Moment hierarchy for a Kitaev–Heisenberg-type model on a planar tiling (3.8²; 6.8²), K = (1, 1, 1), J = 0.2

Spins 1/2 with Pauli matrices σ = (X, Y, Z) sit on an infinite planar tiling with the polygons (3.8²; 6.8²) around its vertices. Its 2D cell has twelve sites (A1 to A6, B1 to B6), and B4(1,0) is B4 shifted by (1,0) cells. Each cell's 18 bonds form three symmetry classes:
class 1, K₁ = 1: x-bonds A1–A5, A3–A4; y-bonds A1–A6, A2–A3; z-bonds A2–A4, A5–A6 (making triangles)
class 2, K₂ = 1: x-bonds B1–B4(1,0), B3–B5(−1,0); y-bonds B1–B2, B3–B6; z-bonds B2–B5(0,−1), B4–B6(0,−1) (making hexagons)
class 3, K₃ = 1: x-bonds A2–B2, A6–B6; y-bonds A4–B4, A5–B5; z-bonds A1–B1, A3–B3 (making dimers)
H = Σ K σᵞᵢσᵞⱼ + J Σ σᵢ·σⱼ counts each bond once, with J = 0.2. Here γ is the bond's own axis. Bound the ground-state energy per site, e.

Bounds and proved ranges are rounded outwards (lower ends down, upper ends up). Gaps and percentages come from the printed numbers.

Let k₁, k₂, k₃ be the means of ⟨σᵞσᵞ⟩ over each class and c₁, c₂, c₃ those of ⟨σ·σ⟩ over each class. Then e = 0.5 k₁ + 0.5 k₂ + 0.5 k₃ + 0.1 c₁ + 0.1 c₂ + 0.1 c₃. A symmetry that permutes the bonds' axes permutes X, Y and Z with them, by a rotation that includes time reversal if the permutation is odd. One bond is diagonal in Bell states, with levels −1.6, −0.8, 1.2, 1.2. Term by term, e ≥ −(3/2) × 1.6 = −2.4000.

Any state bounds e from above. These repeat a unit along the given cell vectors, perhaps with commuting or disjoint gates on top, so that interval arithmetic can evaluate them on the infinite lattice.
optimized unit | repeated by | e ≤
24 unentangled spins | (1,0) (1,−2) | −0.7351
24 spins with 36 commuting gates exp(−iθSᶻSᶻ), one a bond, in local axes | (1,0) (1,−2) | −1.0463
two 12-site clusters | (1,0) (1,−2) | −1.0273
two 12-site clusters joined by three 4-site and one 3-site gate | (1,0) (1,−2) | −1.0876

The matrix ⟨P†Q⟩ over any list of operators is positive semidefinite in every state. A ground state averaged over symmetries keeps its energy, so entries can be equated under translations and 12 point operations, and many vanish or coincide by spin symmetries and time reversal. Optimizing over the remaining entries, or moments, is a semidefinite program, whose dual certificate is verified in interval arithmetic. Lists are centred on A1 and B1, with 1 included, and reach is the sum of an operator's sites' distances from the centre, in bonds. For example, with A1, A5, A6, B1 as sites 0 to 3, the matrix's real part includes
P \ Q | X₀ | X₁ | X₂ | iZ₀Y₂ | iZ₀Y₃
X₀ | 1 | k₁ | ⟨X₀X₂⟩ | k₁ | ⟨Y₀Y₃⟩
X₁ | k₁ | 1 | ⟨X₀X₂⟩ | 0 | 0
X₂ | ⟨X₀X₂⟩ | ⟨X₀X₂⟩ | 1 | −⟨X₀X₂⟩ | 0
iZ₀Y₂ | k₁ | 0 | −⟨X₀X₂⟩ | 1 | ⟨Y₂Y₃⟩
iZ₀Y₃ | ⟨Y₀Y₃⟩ | 0 | 0 | ⟨Y₂Y₃⟩ | 1

rung | operators added (how many at each centre) | moments | e ≥ | relative gap to −1.0876 | seconds
1 | X, Y, Z to reach 1 (12+12); H's own bond strings to reach 1 (9+9) | 14 | −1.2907 | 19% | <0.1
2 | X, Y, Z to reach 3 (48+57); H's own bond strings to reach 4 (24+30) | 255 | −1.2907 | 19% | <0.1
3 | other Pauli strings on bonds to reach 4 (48+60) | 451 | −1.2163 | 12% | 0.2
4 | products of spins two steps apart to reach 3 (72+81) | 1095 | −1.1985 | 10% | 0.7
5 | three-spin products to reach 2 (81+81) | 1263 | −1.1898 | 9.4% | 1
6 | X, Y, Z to reach 4 (87+90); H's own bond strings to reach 6 (48+66); other Pauli strings on bonds to reach 6 (96+132); three-spin products to reach 4 (243+243) | 4488 | −1.1676 | 7.4% | 23
Three-spin products live on connected triples.

Starting from rung 5's −1.1898, each group of operators is either dropped or extended by one shell, and the extensions' gains were used to choose rung 6:
operators | e ≥ if dropped | next reach (how many) | moments | e ≥ if extended
X, Y, Z | −1.2248 | 4 (87+90) | 1997 | −1.1859
H's own bond strings | −1.1899 | 5 (48+60) | 1831 | −1.1862
other Pauli strings on bonds | −1.2237 | 5 (96+120) | 2019 | −1.1786
products of spins two steps apart | −1.2007 | 4 (153+198) | 3146 | −1.1859
three-spin products | −1.1985 | 3 (189+243) | 1736 | −1.1765
Dropping X, Y, Z costs most, 0.035 or 34% of that rung's gap. Of the extensions that were run, that of three-spin products gains most, 0.0133 or 13% of that rung's gap.

Rung 6 raises the −2.4000 found by hand to −1.1676, with a separate certificate that isn't printed. So −1.1676 ≤ e ≤ −1.0876, which is 0.3525 to 0.4325 below the unentangled state's −0.7351. Diagonalizing 12 sites with periods (1,0) (0,1) gives an uncertified −1.1104. Minimizing and maximizing a mean under rung 5 and e ≤ −1.0876 bounds it too.
symmetry-averaged mean | rung 6, uncertified | best trial state | proved range
k₁ | −0.475 | −0.454 | −0.578 to −0.185
k₂ | −0.500 | −0.460 | −0.647 to −0.235
k₃ | −0.592 | −0.551 | not run
c₁ | −0.687 | −0.618 | not run
c₂ | −1.343 | −1.228 | not run
c₃ | −1.809 | −1.711 | −2.644 to −0.462

At other values of J, rung 5 and a state with commuting gates, its repeating unit and angles chosen afresh for each row, give these bounds, beside some of the rung's uncertified means:
J | e ≥ | e ≤ | relative gap | c₁ | c₂ | c₃
−0.4 | −0.9793 | −0.8440 | 16% | 0.17 | 0.42 | 0.67
−0.2 | −0.8717 | −0.7644 | 14% | −0.17 | 0.36 | 0.65
0 | −0.8334 | −0.7204 | 16% | −0.50 | −0.50 | −0.67
0.4 | −1.5864 | −1.3894 | 14% | −0.77 | −1.35 | −1.90
0.6 | −1.9926 | −1.7386 | 15% | −0.81 | −1.35 | −1.93
1 | −2.8166 | −2.4442 | 15% | −0.85 | −1.34 | −1.95